Sum-rule bounds on the Van Vleck susceptibility of aminoborane

Aminoborane, H₂BNH₂, has the twofold axis z pointing from B to N, and its two ends twisted by τ from the planar (yz) form. It has B–H = 1.21 Å, B–N = 1.39 Å, N–H′ = 1.01 Å, ∠HBN = 119°, ∠H′NB = 123° and τ = 0°. Ĥ is the Coulomb Hamiltonian of 10 electrons (6 more are frozen) in 10 orbitals: 4a₁² 1b₂² 5a₁² 2b₂² 1b₁² of Hartree–Fock (RHF) in aug-cc-pVDZ, and the 5 virtual combinations spanning their coupled response to a magnetic field along y. Its rounded integrals define a finite-basis problem, not the continuum one. Energies are in Eh, with totals counted from E(RHF) = −81.505 Eh. The Fock levels are 4a₁ −0.717 (44% on N), 1b₂ −0.685 (55% on N), 5a₁ −0.552 (39% on B), 2b₂ −0.460 (54% on H), 1b₁ −0.439 (84% on N), v₁ 0.186, v₂ 0.469, v₃ 0.683, v₄ 0.779 and v₅ 0.797. Percentages are uncertified weights of orbitals on sets of like atoms and, below, of vectors in excitations i → a of the RHF determinant (only the largest are listed).

ψ is the lowest of 4936 ¹A₁ states (in C₂v). An excited state n, at ω above it, has strength s = |⟨n|L_y|ψ⟩|², with the electrons' angular momentum taken about the centre of nuclear charge. Bound ξ_yy = ½Σs/ω in atomic units, from the sums m_k = Σsωᵏ, which are expectation values in ψ, and a sharp floor under ω. Bounds are rounded outwards. Widths are taken from the printed bounds; other table entries, intermediate steps and diagnostics use unrounded values.

L_y takes ψ into 4836 excited ¹B₁ states, as 31% 5a₁ → v₁, 27% 2b₂ → v₂ and 19% 1b₂ → v₅. The lowest (96% 5a₁ → v₁) has ω ≥ Δ = 0.430. Both ψ and Δ come from an untimed diagonalization, and are then verified. The sums are m₀ = 12.0462, m₁ = 9.13412, m₂ = 8.09266 and m₃ = 8.11260. Putting every ω at Δ gives Unsöld's ξ_yy ≤ ½m₀/Δ = 6.0231/0.430 ≈ 14.1. The mean is a₁ = m₁/m₀ = 0.75826, so by convexity ξ_yy ≥ 6.0231/0.75826 ≈ 7.94. With the variance b₁² = m₂/m₀ − a₁² ≈ 0.09685, the worst case is a 2×2 matrix with elements a₁, b₁ and a* that has one level at Δ. That needs a* = 0.430 + 0.09685/(0.75826 − 0.430) ≈ 0.7250, so ξ_yy ≤ 6.0231/(0.75826 − 0.09685/0.7250) ≈ 9.65. From m₃ the true element is a₂ ≈ 0.9357, and 6.0231/(0.75826 − 0.09685/0.9357) ≈ 9.19 is a lower bound again. In general the sums through m_2k fix k Lanczos steps, and ξ_yy = ½m₀/(a₁ − b₁²/(a₂ − b₂²/…)). As the derivatives of 1/ω alternate in sign, this is too low when cut off after a_k (Gauss), and too high when closed by the a* that puts a pole at Δ (Radau):
k | a_k | b_k | a* | ξ_yy ≥ | ≤ | width/middle
1 | 0.7583 | 0.3112 | 0.7250 | 7.94 | 9.65 | 19%
2 | 0.9357 | 0.2701 | 0.7763 | 9.19 | 9.37 | 1.9%
3 | 1.215 | 0.6977 | 1.539 | 9.299 | 9.340 | 0.44%
4 | 1.830 | 0.6693 | 1.971 | 9.3310 | 9.3372 | 0.066%
5 | 2.547 | 0.8522 | 1.692 | 9.3355 | 9.3367 | 0.013%

The 5 steps take 120 ms. At k = 2, Gauss puts the rounded strengths 7.67 at 0.523 and 4.37 at 1.171, and Radau 4.32 at 0.430, 5.07 at 0.769 and 2.66 at 1.272. The uncertified spectrum's main lines are 3.87 at 0.431 (96% 5a₁ → v₁), 3.80 at 0.665 (94% 2b₂ → v₂) and 1.13 at 1.202 (33% 4a₁ → v₄). Radau's pole at Δ gives 54% of its bound, and the real level 48% of ξ_yy. The upper side has 17% of the unrounded slack.

For comparison, coupled Hartree–Fock with all electrons and all of aug-cc-pVDZ gives ξ_yy = 10.3 (uncertified).